Free energy of the four-state Potts model with couplings of both signs on the edge-decorated honeycomb lattice with two types of bond

The infinite edge-decorated honeycomb lattice has sites A to E in each cell (x,y). With a bare letter meaning cell 0, the bonds of type 1 are the translates of A–B, A–C, B–D(−1,0) and C–D; those of type 2 are the translates of A–E(0,−1) and D–E. Each site has one of the colours a, b, c, d, and δᵢⱼ is 1 for equal colours and 0 otherwise. The Boltzmann weight has a factor 8^δᵢⱼ for each bond of type 1 and (1/5)^δᵢⱼ for each bond of type 2. Z sums these weights on a box of N sites with free boundaries. Bound p = lim (ln Z)/N, which is −βf per site.

Bounds are rounded outwards (lower ones down, upper ones up), and the gaps between them come from the printed numbers.

Give the states a, b, c, d independent probabilities (1/71, 1/71, 68/71, 1/71) on A and D; (1/50, 1/50, 47/50, 1/50) on B and C; (17/52, 17/52, 1/52, 17/52) on E. By Gibbs–Bogoliubov, p is at least any state's entropy plus its mean log weight, here 0.4402 + 0.7209 ln 8 + 0.0129 ln(1/5), so p ≥ 1.9185.

Order the sites by y, then x, then letter, and write the weight as a product of one factor W per site, which depends on that site and on a few earlier ones, its shield. Summing over the last site turns its W into a number R(shield), and so on backwards, so each site multiplies Z by between min R and max R. Moving a positive factor from some sites in one W to their translates in another leaves p unchanged, and can make R more even. Each site is numbered 0, and its shield 1, 2, … is the first k of its list, but always includes those before the semicolon, with which it interacts.
A: E(0,−1); D(−1,0), E(1,−1), E(−1,0), E(2,−1), E(−2,0), E(3,−1)
B: A, D(−1,0);
C: A; E(1,−1), E(−1,0), E(2,−1), E(−2,0), E(3,−1), E(−3,0)
D: C; E(1,−1), E(−1,0), E(2,−1), E(−2,0), E(3,−1), E(−3,0)
E: D; E(−1,0), E(2,−1), E(1,−1), E(−2,0), E(3,−1), E(−3,0)
Shield states are listed up to permuting the colours.

With nothing moved, only the sites that interact with site 0 matter.
A: W = (1/5)^δ₀₁, and R = 1/5 + 3 = 16/5 always.
B: W = 8^(δ₀₁ + δ₀₂), so R(aa) = 64 + 3 = 67, R(ab) = 2×8 + 2 = 18.
C: W = 8^δ₀₁, and R = 8 + 3 = 11 always.
D: W = 8^δ₀₁, and R = 8 + 3 = 11 always.
E: W = (1/5)^δ₀₁, and R = 1/5 + 3 = 16/5 always.
Hence 16/5 × 18 × 11 × 11 × 16/5 ≤ e^(5p) ≤ 16/5 × 67 × 11 × 11 × 16/5, and 2.002 ≤ p ≤ 2.266.

At k = 2, move factors from 1,2 of A to 2,0 of D; 1,2 of B to 0,2 of A and 1,2 of D to 0,2 of C.
A: W = (1/5)^δ₀₁ · (11/7)^δ₁₂ · (11/3)^δ₀₂, and R = 121/105 + 3×11/7 = 88/15 always.
B: W = 8^(δ₀₁ + δ₀₂) · (3/11)^δ₁₂, so R(aa) = 192/11 + 3×3/11 = 201/11, R(ab) = 2×8 + 2 = 18.
C: W = 8^δ₀₁ · (16/21)^δ₀₂, so R(aa) = 128/21 + 3 = 191/21, R(ab) = 8 + 16/21 + 2 = 226/21.
D: W = 8^δ₀₁ · (7/11)^δ₀₂ · (21/16)^δ₁₂, so R(aa) = 147/22 + 3×21/16 = 1869/176, R(ab) = 8 + 7/11 + 2 = 117/11.
E: W = (1/5)^δ₀₁, and R = 1/5 + 3 = 16/5 always.
Hence 88/15 × 18 × 191/21 × 1869/176 × 16/5 ≤ e^(5p) ≤ 88/15 × 201/11 × 226/21 × 117/11 × 16/5, and 2.078 ≤ p ≤ 2.116.

At k = 3, move factors from 1,2 of A to 2,0 of D; 1,3 of A to 2,0 of E; 1,2 of B to 0,2 of A; 1,2 of C to 0,3 of A and 1,2 of D to 0,2 of C.
A: W = (1/5)^δ₀₁ · (50/33)^δ₁₂ · (48/49)^δ₁₃ · (26/7)^δ₀₂ · (6/7)^δ₀₃, so R(aaa) = 0.9451 + 3×1.4842 ≈ 5.398, R(aab) = 1.126 + 1.299 + 2×1.515 = 5.455, R(aba) = 0.168 + 3.638 + 2×0.980 = 5.766, R(abb) = 0.200 + 3.184 + 2 = 5.384, R(abc) = 0.200 + 3.714 + 0.857 + 1 = 5.771.
B: W = 8^(δ₀₁ + δ₀₂) · (7/26)^δ₁₂, so R(aa) = 224/13 + 3×7/26 = 469/26, R(ab) = 2×8 + 2 = 18.
C: W = 8^δ₀₁ · (7/6)^δ₁₂ · (7/9)^δ₀₂, so R(aaa) = R(aab) = 196/27 + 3×7/6 = 581/54, R(aba) = R(abb) = R(abc) = 8 + 7/9 + 2 = 97/9.
D: W = 8^δ₀₁ · (33/50)^δ₀₂ · (9/7)^δ₁₂, so R(aaa) = R(aab) = 1188/175 + 3×9/7 = 1863/175, R(aba) = R(abb) = R(abc) = 8 + 33/50 + 2 = 533/50.
E: W = (1/5)^δ₀₁ · (49/48)^δ₀₂, so R(aaa) = R(aab) = 49/240 + 3 = 769/240, R(aba) = R(abb) = R(abc) = 1/5 + 49/48 + 2 = 773/240.
Hence, rounding outwards, 5.383 × 18 × 581/54 × 1863/175 × 769/240 ≤ e^(5p) ≤ 5.772 × 469/26 × 97/9 × 533/50 × 773/240, and 2.095 ≤ p ≤ 2.112.

At k = 5, move factors from 1,2 of A to 2,0 of D; 2,3 of A to 0,4 of D; 1,3 of A to 2,0 of E; 1,2 of B to 0,2 of A; 1,2 of C to 0,3 of A; 1,4 of C to 0,5 of A; 1,2 of D to 0,2 of C and 1,4 of D to 0,4 of C.
A: W = (1/5)^δ₀₁ · (36/23)^δ₁₂ · (55/52)^δ₂₃ · (25/26)^δ₁₃ · (41/11)^δ₀₂ · (11/13)^δ₀₃ · (48/49)^δ₀₅. The 51 sums run from R(aabac) = 1.1668 + 1.3244 + 1.5333 + 1.5652 ≈ 5.590 to R(abcaa) = 0.196 + 3.727 + 0.846 + 1 = 5.769.
B: W = 8^(δ₀₁ + δ₀₂) · (11/41)^δ₁₂, so R(aa) = 704/41 + 3×11/41 = 737/41, R(ab) = 2×8 + 2 = 18.
C: W = 8^δ₀₁ · (13/11)^δ₁₂ · (49/48)^δ₁₄ · (29/38)^δ₀₂ · (29/30)^δ₀₄. The 51 sums run from R(abaaa) = 7.894 + 0.779 + 2×1.021 ≈ 10.72 to R(aaaaa) = 7.120 + 3×1.206 ≈ 10.74.
D: W = 8^δ₀₁ · (23/36)^δ₀₂ · (52/55)^δ₀₄ · (38/29)^δ₁₂ · (30/29)^δ₁₄. The 51 sums run from R(abaaa) = 7.824 + 0.661 + 2×1.034 ≈ 10.55 to R(aaaaa) = 6.550 + 3×1.356 ≈ 10.62.
E: W = (1/5)^δ₀₁ · (26/25)^δ₀₂, so R(aaaaa) = R(aaaab) = R(aaaba) = R(aaabb) = R(aaabc) = R(aabaa) = R(aabab) = R(aabac) = R(aabba) = R(aabbb) = R(aabbc) = R(aabca) = R(aabcb) = R(aabcc) = R(aabcd) = 26/125 + 3 = 401/125, and otherwise R = 81/25.
Hence, rounding outwards, 5.589 × 737/41 × 10.71 × 10.55 × 401/125 ≤ e^(5p) ≤ 5.770 × 18 × 10.74 × 10.62 × 81/25, and 2.100 ≤ p ≤ 2.112.

Next, arbitrary moved factors are optimized for each side separately, the lower one by a local search. The upper bound is then the Markov entropy decomposition, which replaces the entropy per site by that of a site given its shield. Gaps are relative to Δ = p − 1.6412, the gain over uniformly random states, which is 0.465 at the midpoint of the best bounds.
k | shield states | p ≥ | p ≤ | gap/Δ | time
1 | 6 | 2.002 | 2.266 | 57% | 0.2 s
2 | 10 | 2.082 | 2.115 | 7.1% | 0.2 s
3 | 22 | 2.097 | 2.110 | 2.8% | 0.3 s
4 | 62 | 2.1029 | 2.1078 | 1.1% | 0.4 s
5 | 206 | 2.1050 | 2.1071 | 0.45% | 1 s
6 | 750 | 2.10586 | 2.10666 | 0.17% | 24 s
7 | 2,862 | 2.10617 | 2.10651 | 0.073% | 15 s

The Bethe approximation, 2.10632, is not excluded by the bounds. At k = 5, the upper bound is 2.266 with nothing moved, no better with one-site factors, 2.1089 with pairs and 2.1071 with triples, as with all factors.

The local distribution that attains the k = 7 upper bound has, uncertified, ⟨δᵢⱼ⟩ = 0.728 on type 1 and ⟨δᵢⱼ⟩ = 0.062 on type 2, against 0.901 and 0.032 in the product state. With the weight (1/5)^(δᵢⱼ) changed to w^(δᵢⱼ), the bounds on p are these.
w | product state ≥ | k = 5 ≥ | k = 5 ≤
1/15 | 1.911 | 2.0877 | 2.0904
1/8 | 1.914 | 2.0954 | 2.0978
1/6 | 1.917 | 2.1007 | 2.1030
1/5 | 1.918 | 2.1050 | 2.1071
1/4 | 1.921 | 2.1113 | 2.1132
1/3 | 1.926 | 2.1215 | 2.1232
1/2 | 1.938 | 2.1413 | 2.1425